Contact forces on a line: energy bounds for AAAAABB with masses 3 : 4

Particles on a continuous line, at zero total momentum, have H = Σpᵢ²/2mᵢ − Σgᵢⱼ δ(xᵢ − xⱼ), with ħ = 1, masses m_A = 3 and m_B = 4, and couplings g_AA = −1, g_AB = 2 and g_BB = 1. Like particles are bosons. Bound the bottom E of the spectrum of AAAAABB, and test its stability.

Bounds given as decimals are rounded outwards (lower ones down, upper ones up), and decimal values of ε down. Percentages come from the printed numbers.

Pairs. If the kinetic energy is shared out as Σaᵢⱼpᵢⱼ², with pᵢⱼ conjugate to xᵢ − xⱼ, each attractive pair contributes at least −g²/4a. With μ the reduced mass, the naive a = 1/(12μ) drops the pairs' overall motion, and Hall and Post's a = (mᵢ + mⱼ)/(2μΣm) does not. Their optimized version also mixes spectators' momenta into each pᵢⱼ (particles are numbered alphabetically). Percentages are gaps to the best upper bound, relative to its size.
The attractive pairs AB and BB get a = (7/144, 1/24) and E ≥ 10 × (−144/7) − 6 = −1482/7 (630%), or a = (49/552, 2/23) and E ≥ 10 × (−552/49) − 23/8 ≥ −115.53 (299%). With p₁₆ = (p₁ − p₆)/2 − (18/79)(p₂ + p₃ + p₄ + p₅) − (25/158)p₇ and p₆₇ = (p₆ − p₇)/2, the shares can be a = (0.15729, 0.066272), rounded down, and E ≥ −67.35 (132%).

Orderings. Cut space into the orderings of the particles, and split each contact's g into shares y and y′ for the two orderings that meet there. In one ordering, give the particles numbers u that step up by y from left to right. Completing the squares |∂ᵢΨ + 2mᵢuᵢΨ|², with Σmu shifted to 0, absorbs those shares and leaves the energy ε = −2[Σmu² − (Σmu)²/Σm], so E ≥ min ε. One choice is y = g/2. Another is Barta's, 2mᵢuᵢ = −∂ᵢ ln ψ for ψ = exp(−Σκᵢⱼ|xᵢ − xⱼ|) with κ = μg, and then ε is ψ's local energy. Mirror images are counted together.
Here κ = −3/2 (AA), 24/7 (AB) and 2 (BB).
ordering | ε for y = g/2 | 2mu from ψ | its ε
AAAAABB | −383/23 | −6/7, −27/7, −48/7, −69/7, −90/7, 106/7, 134/7 | −6304/49
AAAABAB | −953/23 | −6/7, −27/7, −48/7, −69/7, 58/7, −6, 134/7 | −4264/49
AAAABBA | −539/23 | −6/7, −27/7, −48/7, −69/7, 58/7, 86/7, 6/7 | −2656/49
AAABAAB | −687/23 | −6/7, −27/7, −48/7, 10/7, −3, −6, 134/7 | −64
AAABABA | −1808/23 | −6/7, −27/7, −48/7, 10/7, −3, 86/7, 6/7 | −1528/49
AAABBAA | −617/23 | −6/7, −27/7, −48/7, 10/7, 38/7, 27/7, 6/7 | −832/49
AABAAAB | −497/23 | −6/7, −27/7, −38/7, 0, −3, −6, 134/7 | −2920/49
AABAABA | −1257/23 | −6/7, −27/7, −38/7, 0, −3, 86/7, 6/7 | −1312/49
AABABAA | −91 | −6/7, −27/7, −38/7, 0, 38/7, 27/7, 6/7 | −88/7
ABAAAAB | −383/23 | −6/7, −86/7, 3, 0, −3, −6, 134/7 | −3616/49
ABAAABA | −34 | −6/7, −86/7, 3, 0, −3, 86/7, 6/7 | −2008/49
BAAAAAB | −15 | −134/7, 6, 3, 0, −3, −6, 134/7 | −5224/49
Halving is limited by AABABAA, where u = (0, −1/2, 1/2, 3/2, 5/2, 7/2, 3) and E ≥ −2[389/4 − (69/2)²/23] = −91 (214%). Barta's choice is limited by AAAAABB, and gives E ≥ −6304/49 (344%).

Best shares. Maximizing min ε, with y + y′ ≥ g at each contact, is a convex problem, whose solution is rounded here. The last column compares its multipliers with the orderings' probabilities in the best one-term trial state, each rounded so that they add up to 1.
ordering | y | ε | probability
AAAAABB | 0, −0.38, −0.5, −0.5, 2.12, 0.5 | −33.63 | 0.061 / 0.013
AAAABAB | −0.26, −0.5, −0.5, 1.37, −0.12, 1.59 | −33.47 | 0.077 / 0.025
AAAABBA | −0.42, −0.5, −0.5, 1.74, 0.5, 0.41 | −33.52 | 0.131 / 0.103
AAABAAB | −0.5, −0.5, 0.8, 0.63, −0.5, 1.86 | −33.84 | 0.076 / 0.038
AAABABA | −0.5, −0.5, 1.01, 0.26, 1.11, 0.14 | −33.45 | 0.134 / 0.155
AAABBAA | −0.5, −0.5, 1.33, 0.5, 0.89, −0.5 | −33.59 | 0.168 / 0.246
AABAAAB | −0.5, 0.32, 1.2, −0.5, −0.5, 2.04 | −33.62 | 0.062 / 0.041
AABAABA | −0.5, 0.41, 0.99, −0.5, 1.4, −0.04 | −33.56 | 0.116 / 0.166
AABABAA | −0.5, 0.6, 0.67, 0.67, 0.6, −0.5 | −33.66 | 0.077 / 0.132
ABAAAAB | −0.08, 1.68, −0.5, −0.5, −0.5, 2.11 | −33.50 | 0.044 / 0.026
ABAAABA | −0.11, 1.59, −0.5, −0.5, 1.59, −0.11 | −33.54 | 0.042 / 0.052
BAAAAAB | 2.08, −0.5, −0.48, −0.48, −0.5, 2.08 | −33.65 | 0.012 / 0.003
So E ≥ −33.84, and with six decimals in y, E ≥ −33.57 (16%, 0.1 s).

Upper bounds. The state exp(−Σ c × gap between neighbours) is continuous if each rate c depends only on the two groups that the gap separates, and an ordering then has weight Π1/c, as does its mirror image.
Barta's ψ has c = 6/7 (A|AAAABB), 134/7 (B|AAAAAB), 33/7 (AA|AAABB), 92/7 (AB|AAAAB), 240/7 (BB|AAAAA), 81/7 (AAA|AABB), 71/7 (AAB|AAAB) and 150/7 (ABB|AAAA), and the weighted mean of its ε gives E ≤ −23.60. Rates (3.7, 15, 8.8, 14, 27, 15, 14, 21) give −28.45, and a sum of six such terms gives −28.99 (4.6 s).

Result. The same method bounds the fragments, whose energies are the break-up thresholds. For the whole cluster, −33.57 ≤ E ≤ −28.99. The thresholds obey E(AAAABB) ≥ −29.77, E(AAABB) + E(AA) ≥ −24.75, E(AABB) + E(AAA) ≥ −18.26 and E(AAAB) + E(AAB) ≥ −13.87, and the rest are no lower than the last, so stability is not proved.